An electron in a nanocrystal of tetrahedral symmetry with 28 facets

In nm, the crystal is cut out by x + y ≤ 3, x + y − z ≤ 3 and 2x + y + z ≤ 5, with their images under permutations of x, y and z and changes of two signs. Bound the lowest eigenvalue λ of the continuum −∇² with hard walls, and the confinement energy 38.1λ/m meV for an effective mass of m = 0.1 electron masses.

Bounds are rounded outwards (lower ones down, upper ones up). Gaps, percentages and energies in meV come from the printed bounds.

facet | copies | corners | area | distance from (0, 0, 0) | copies×area/distance
x + y = 3 | 12 | (2, 1, 0), (1, 2, 0), (3/2, 3/2, 1/2) | √2/4 | 3√2/2 | 2
x + y − z = 3 | 4 | (1, 0, −2), (1/4, 1/4, −5/2), (0, 1, −2), (0, 2, −1), (1/4, 5/2, −1/4), (1, 2, 0), (2, 1, 0), (5/2, 1/4, −1/4), (2, 0, −1) | 15√3/4 | √3 | 15
2x + y + z = 5 | 12 | (5/2, −1/4, 1/4), (5/2, 1/4, −1/4), (2, 1, 0), (3/2, 3/2, 1/2), (5/4, 5/4, 5/4), (3/2, 1/2, 3/2), (2, 0, 1) | √6 | 5√6/6 | 72/5

The volume is 3 + 15 + 20 = 38, and a ball of that volume has a lower level (Faber–Krahn), so λ ≥ 2.269. A trial state that is constant on scaled copies of the surface gives λ ≤ π²Σ(area/distance)/(3×volume) ≈ π²×31.400/(3×38.000), at most 2.719.

The section at height z or −z has the area S = 16 − 2z − 11z² for 0 ≤ z ≤ 1/4, 50/3 − 22z/3 − z²/3 for 1/4 ≤ z ≤ 1/2, 17 − 26z/3 + z² for 1/2 ≤ z ≤ 1, 49/3 − 22z/3 + z²/3 for 1 ≤ z ≤ 5/4, 8 + 6z − 5z² for 5/4 ≤ z ≤ 3/2, 26 − 18z + 3z² for 3/2 ≤ z ≤ 2 and 30 − 22z + 4z² for 2 ≤ z ≤ 5/2. By Faber–Krahn in the plane it costs at least V = (2.4048255…)²π/S, so the lowest level of −f″ + Vf is a lower bound. With each slab's least V, integrate −f″ + Vf = 2.06f downwards from f(5/2) = 0:

down to z | largest S | V ≥ | −f′/f
2.4 | 0.2400 | 75.7 | 12.3
2.3 | 0.5600 | 32.4 | 7.11
2.2 | 0.9600 | 18.9 | 5.20
2.1 | 1.440 | 12.6 | 4.14
2 | 2.000 | 9.08 | 3.44
1.9 | 2.630 | 6.90 | 2.92
1.8 | 3.320 | 5.47 | 2.53
1.7 | 4.070 | 4.46 | 2.21
1.6 | 4.880 | 3.72 | 1.95
1.5 | 5.750 | 3.15 | 1.72
1.4 | 6.600 | 2.75 | 1.53
1.3 | 7.350 | 2.47 | 1.36
1.2 | 8.013 | 2.26 | 1.22
1.1 | 8.670 | 2.09 | 1.09
1 | 9.333 | 1.94 | 0.970
0.9 | 10.01 | 1.81 | 0.861
0.8 | 10.71 | 1.69 | 0.759
0.7 | 11.42 | 1.59 | 0.661
0.6 | 12.16 | 1.49 | 0.567
0.5 | 12.92 | 1.40 | 0.474
0.4 | 13.68 | 1.32 | 0.381
0.3 | 14.44 | 1.25 | 0.289
0.2 | 15.16 | 1.19 | 0.196
0.1 | 15.69 | 1.15 | 0.103
0 | 16.00 | 1.13 | 0.0094

With no node and f still growing at the middle, λ ≥ 2.06. Among states even under x ↔ y and x ↔ −y, Liu's Crouzeix–Raviart bound (12608 faces) puts the first two levels above 2.23 and 4.18. Given the second, Lehmann–Goerisch turns each Ritz upper bound into a lower one, here with polynomials on 96 tetrahedra:

degree | functions | lower | upper | gap/upper | time
2 | 111 | 2.32 | 2.48 | 6.5% | 20 ms
3 | 390 | 2.4069 | 2.4127 | 0.24% | 40 ms
4 | 946 | 2.4095 | 2.4110 | 0.062% | 80 ms
6 | 3273 | 2.41033 | 2.41056 | 0.0095% | 0.4 s

With 2.41033 ≤ λ ≤ 2.41056, the energy is 918.335 to 918.424 meV, of which Faber–Krahn proves 94% and the slices 85%. The lowest level that is odd under x ↔ y lies in [4.8472, 4.8544], by the same method, so it is 928.3 to 931.2 meV higher.